Six pairs in 12 levels of a Dirac cone, with constant pairing

A grain has 12 twofold levels at ε₁, …, ε₁₂ = 0, 0.5, 1.1, 1.8, 2.6, 3.8, 7.2, 8.4, 9.2, 9.9, 10.5, 11. With b_i† creating a pair in level i and n_i = b_i†b_i = 0 or 1, H = Σ 2ε_i n_i − Σ G_ij b_i†b_j, where G_ij = 0.3 for all i and j. Bound the lowest energy E of 12 electrons that are all paired (924 states).

Bounds are rounded outwards (lower ones down, upper ones up). Gaps come from the printed numbers.

The best single filling of six levels gives E ≤ 19.6 − 1.8 = 17.8. Second-order perturbation theory lowers that by 0.3²/6.8 + 0.3²/9.2 + 0.3²/9.2 + 0.3²/10.8 + … (36 terms) ≈ 0.224, to 17.576, which the bounds below show to be over E. ⟨H⟩ is linear in the positive matrix P_ij = ⟨b_i†b_j⟩ of trace 6, and a single pair's energies are ≥ −0.66, 0.67, 1.91, 3.33, …, so E ≥ 6·(−0.66) = −3.96. Yang's cap of 6·7/12 = 7/2 on P's eigenvalues gives E ≥ (7/2)·(−0.66) + (5/2)·0.67 ≥ −0.64.

Projected BCS gives E ≤ 17.5152 and diagonalization gives E ≤ 17.5125, a gain of 0.2875 on the single filling, and gaps are shares of that. Minimizing ⟨H⟩ under more and more conditions that every state obeys (⪰ 0 marks a Gram matrix) gives lower bounds:
(1) P ⪰ 0, ⟨n_i⟩ ≤ 1 and Σ⟨n_i⟩ = 6 (78 moments, 30 ms): E ≥ 7.0248, gap 3648%. This optimum has |P(1,2)| = 1.00, above √((1 − ⟨n₁⟩)(1 − ⟨n₂⟩)) = √((1 − 1.00)(1 − 1.00)), which (2) forbids.
(2) Holes, ⟨b_i b_j†⟩ ⪰ 0 (78 moments, 30 ms): E ≥ 17.5095, gap 1.0%.
(3) Positive density matrices for all 66 sets of two levels (144 moments, 0.2 s): E ≥ 17.5095, no gain to these digits.
(4) ⟨n_i n_j⟩ ⪰ 0 and Σ_j ⟨n_i n_j⟩ = 6⟨n_i⟩ (144 moments, 0.2 s): E ≥ 17.5103, gap 0.77%.
(5) The 24 matrices ⟨m b_i†b_j + (1 − m) b_j b_i†⟩ ⪰ 0, with m = n_k or 1 − n_k and i, j ≠ k (144 moments, 0.3 s): E ≥ 17.5103, no gain to these digits.
(6) Both halves of (5) separately, with Σ_(k≠i,j) ⟨n_k b_i†b_j⟩ = 5 P_ij for i ≠ j (804 moments, 0.9 s): E ≥ 17.5109, gap 0.56%.
At (5), dropping (2) gives 17.5024, (3) gives 17.5095 and (4) gives 17.5095.

Some of the moments at some of these optima (uncertified), beside the trial states':
optimum | (1) | (2) | (4) | projected BCS | diagonalization
⟨n₁⟩ | 1.00 | 1.00 | 1.00 | 1.00 | 1.00
⟨n₃⟩ | 1.00 | 1.00 | 1.00 | 1.00 | 1.00
⟨n₄⟩ | 1.00 | 1.00 | 1.00 | 1.00 | 1.00
⟨n₅⟩ | 1.00 | 0.99 | 0.99 | 0.99 | 0.99
⟨n₆⟩ | 0.84 | 0.99 | 0.99 | 0.99 | 0.99
⟨n₇⟩ | 0.05 | 0.01 | 0.01 | 0.01 | 0.01
⟨n₈⟩ | 0.03 | 0.01 | 0.01 | 0.01 | 0.01
⟨n₉⟩ | 0.02 | 0.004 | 0.004 | 0.004 | 0.004
⟨n₁₀⟩ | 0.02 | 0.004 | 0.004 | 0.003 | 0.003
⟨n₁₂⟩ | 0.02 | 0.003 | 0.003 | 0.003 | 0.003
P(6,1) | 0.92 | 0.01 | 0.01 | 0.005 | 0.005
P(6,5) | 0.92 | 0.01 | 0.01 | 0.01 | 0.01
P(6,7) | 0.21 | 0.06 | 0.06 | 0.05 | 0.06
P(6,8) | 0.16 | 0.04 | 0.04 | 0.04 | 0.04
P(6,12) | 0.11 | 0.03 | 0.03 | 0.03 | 0.03
P's top eigenvalue | 6.00 | 1.05 | 1.05 | 1.04 | 1.04

So E is 17.5109 to 17.5125, with the lower bound from step (6), whose own certificate isn't printed. Other sectors are bounded by separate runs of step (6) and of the trial states. With levels 6 and 7 blocked by single electrons (energy 3.8 + 7.2) and five pairs in the rest, the total is 21.3426 to 21.3429. Breaking that pair changes the energy by 3.8301 to 3.8320, against 3.4 without interaction. With levels 5 and 7 blocked by single electrons (energy 2.6 + 7.2) and five pairs in the rest, the total is 22.5329 to 22.5334. Breaking that pair changes the energy by 5.0204 to 5.0225, against 4.6 without interaction.